Classical spins with Kitaev, off-diagonal and Dzyaloshinskii–Moriya terms on the pyrochlore lattice, with J₁, K₁, Γ₁ and D₁

The infinite pyrochlore lattice has sites (0,0,0), (1,1,0), (1,0,1), (0,1,1), repeated with periods (2,2,0), (2,0,2) and (0,2,2), with metric R² = x² + y² + z². Each site has a classical unit vector S in three dimensions, and each pair of class 1 has the energy J₁ S·S′ + K₁ S_γS′_γ − Γ₁ n_αn_β(S_αS′_β + S_βS′_α) + D₁ n·(S×S′). For the separation (x, y, z) from S to S′, n is the shortest integer vector along it, γ is the axis on which n vanishes, and α, β are the axes on which n is not zero.

class | R² | example | pairs per site
1 | 2 | (0,0,0) to (1,1,0) | 3

Bound the ground-state energy per site, E₀, for (J₁, K₁, Γ₁, D₁) = (4, −5, −3, −1), (−3, −3, −6, −1), (5, 5, −5, 6) and (3, 1, −6, −5).

Decimal bounds, including those on singular values, are rounded outwards (lower ones down, upper ones up). Gaps come from the printed bounds.

The Luttinger–Tisza method relaxes |S| = 1 on every site to ⟨|S|²⟩ = 1 on average. The energy is then a quadratic form in Fourier modes, so E₀ ≥ min λ(k), where λ is the lowest eigenvalue of Λ = ½ Σ M e^(ik·r), summed over the separations r from one sublattice to another, with M the matrix of a bond S·MS′. Here k·r = ux + vy + wz, and the sublattices are those of (0,0,0), (0,1,1), (1,0,1) and (1,1,0). The nonzero upper entries are
Λ(1x,2x) = J₁ cos(v+w) + K₁ cos(v+w)
Λ(1x,2y) = Λ(1z,2x) = D₁ i sin(v+w)
Λ(1x,2z) = Λ(1y,2x) = −D₁ i sin(v+w)
Λ(1x,3x) = Λ(1z,3z) = J₁ cos(u+w)
Λ(1x,3y) = Λ(1y,3z) = D₁ i sin(u+w)
Λ(1x,3z) = Λ(1z,3x) = −Γ₁ cos(u+w)
Λ(1x,4x) = Λ(1y,4y) = J₁ cos(u+v)
Λ(1x,4y) = Λ(1y,4x) = −Γ₁ cos(u+v)
Λ(1x,4z) = Λ(1z,4y) = −D₁ i sin(u+v)
Λ(1y,2y) = Λ(1z,2z) = J₁ cos(v+w)
Λ(1y,2z) = Λ(1z,2y) = −Γ₁ cos(v+w)
Λ(1y,3x) = Λ(1z,3y) = −D₁ i sin(u+w)
Λ(1y,3y) = J₁ cos(u+w) + K₁ cos(u+w)
Λ(1y,4z) = Λ(1z,4x) = D₁ i sin(u+v)
Λ(1z,4z) = J₁ cos(u+v) + K₁ cos(u+v)
Λ(2x,3x) = Λ(2y,3y) = J₁ cos(u−v)
Λ(2x,3y) = Λ(2y,3x) = Γ₁ cos(u−v)
Λ(2x,3z) = Λ(2y,3z) = D₁ i sin(u−v)
Λ(2x,4x) = Λ(2z,4z) = J₁ cos(u−w)
Λ(2x,4y) = Λ(2z,4y) = −D₁ i sin(u−w)
Λ(2x,4z) = Λ(2z,4x) = Γ₁ cos(u−w)
Λ(2y,4x) = Λ(2y,4z) = D₁ i sin(u−w)
Λ(2y,4y) = J₁ cos(u−w) + K₁ cos(u−w)
Λ(2z,3x) = Λ(2z,3y) = −D₁ i sin(u−v)
Λ(2z,3z) = J₁ cos(u−v) + K₁ cos(u−v)
Λ(3x,4x) = J₁ cos(v−w) + K₁ cos(v−w)
Λ(3x,4y) = Λ(3x,4z) = −D₁ i sin(v−w)
Λ(3y,4x) = Λ(3z,4x) = D₁ i sin(v−w)
Λ(3y,4y) = Λ(3z,4z) = J₁ cos(v−w)
Λ(3y,4z) = Λ(3z,4y) = Γ₁ cos(v−w)

Symmetric points of the zone, with some exact eigenvalues, are:
k₁ = (0°, 0°, 0°): −J₁ − K₁ − Γ₁ (×3), K₁ − J₁ − Γ₁ (×2), K₁ + 2Γ₁ − J₁, and six more
k₂ = (90°, 0°, 0°): J₁ + Γ₁ − 2D₁, Γ₁ − J₁ (×2), J₁ + Γ₁ + 2D₁, and eight more
k₃ = (90°, 45°, 0°)
k₄ = (45°, 45°, 45°)

For (4, −5, −3, −1), the largest singular value of M is 7 in class 1, so term by term E₀ ≥ −3·7 = −21.
In floating point, λ = −15, −7, −6.3041, −10.7446 at the symmetric points. The least found is −15, at k₁. A grid of N steps along each reciprocal period misses at most B(2π/N)²/8, where B sums bounds on Λ's second derivatives in those phases. With B = 57/4, the grids N = 8, 64, 8192 (refined only where needed, in interval arithmetic) each have the least λ = −15, and so prove E₀ ≥ −16.1, −15.018, −15.0001, in 1 s.
Noncoplanar spins with periods (2,2,0), (2,0,2), (0,2,2), pointing along [1,1,1] at (0,0,0); [−1,−1,1] at (1,1,0); [−1,1,−1] at (1,0,1); [1,−1,−1] at (0,1,1), have energies per site, coupling by coupling, of (−4, −5, −6, 0) and E = −15. So −15.0001 ≤ E₀ ≤ −15. Relative to the size of the upper bound, the gaps were 40% (terms) and 0.00067% (Luttinger–Tisza, all from the grid and rounding).

For (−3, −3, −6, −1), the largest singular value of M is at most 9.133 in class 1, so term by term E₀ ≥ −3·9.133 ≥ −27.40.
Here λ = −16.3923, −11, −10.2060, −16.2426 at the symmetric points. The least found is −16.6041, at k = (11.2°, 0°, 0°). With B = 21, the grids N = 8, 64, 8192 have the least λ = −16.3946, −16.60406, −16.60406, and so prove E₀ ≥ −18.1, −16.630, −16.6041, in 8 s. The eigenvector there is elliptical, with axis ratio 0.60 on the first sublattice.
Noncoplanar spins with periods (2,2,0), (2,0,2), (0,2,2), pointing along [−888,325,325] at (0,0,0); [−888,325,−325] at (1,1,0); [−888,−325,325] at (1,0,1); [−888,−325,−325] at (0,1,1), have energies (−6.4645, −1.7322, −8.1956, 0) and E ≤ −16.3923. So −16.6041 ≤ E₀ ≤ −16.3923. The gaps were 67% (terms) and 1.3% (Luttinger–Tisza).

For (5, 5, −5, 6), the largest singular value of M is at most 14.849 in class 1, so term by term E₀ ≥ −3·14.849 ≥ −44.55.
Here λ = −16.3746, −15.3808, −15.1997, −15.6455 at the symmetric points. The least found is −16.8619, at k = (17.1°, 17.1°, 17.1°). With B = 81/2, the grids N = 8, 64, 8192 have the least λ = −16.8179, −16.8618, −16.86189, and so prove E₀ ≥ −20.0, −16.911, −16.8619, in 60 s. The eigenvector there would need |S|² = (0.70, 1.10, 1.10, 1.10) on the sublattices.
Noncoplanar spins, optimized in the 16-site cell with periods (2,0,2), (0,2,2), (4,6,−6) (directions not listed), have energies (−3.35791, −3.96146, −7.04509, −2.28888) and E ≤ −16.6533. So −16.8619 ≤ E₀ ≤ −16.6533. The gaps were 168% (terms) and 1.3% (Luttinger–Tisza).

For (3, 1, −6, −5), the largest singular value of M is at most 10.589 in class 1, so term by term E₀ ≥ −3·10.589 ≥ −31.77.
Here λ = −14, −13, −12.2455, −13.5574 at the symmetric points. The least found is −14.3896, at k = (28.2°, 28.2°, 0°). With B = 63/2, the grids N = 8, 64, 8192 have the least λ = −14.3364, −14.3896, −14.3896, and so prove E₀ ≥ −16.8, −14.428, −14.3897, in 50 s. The eigenvector there would need |S|² = (0.89, 1.11, 1.11, 0.89) on the sublattices.
Noncoplanar spins, optimized in the 16-site cell with periods (2,0,2), (0,2,2), (4,6,−6) (directions not listed), have energies (−0.7814, −0.5362, −9.3489, −3.3914) and E ≤ −14.0579. So −14.3897 ≤ E₀ ≤ −14.0579. The gaps were 126% (terms) and 2.4% (Luttinger–Tisza).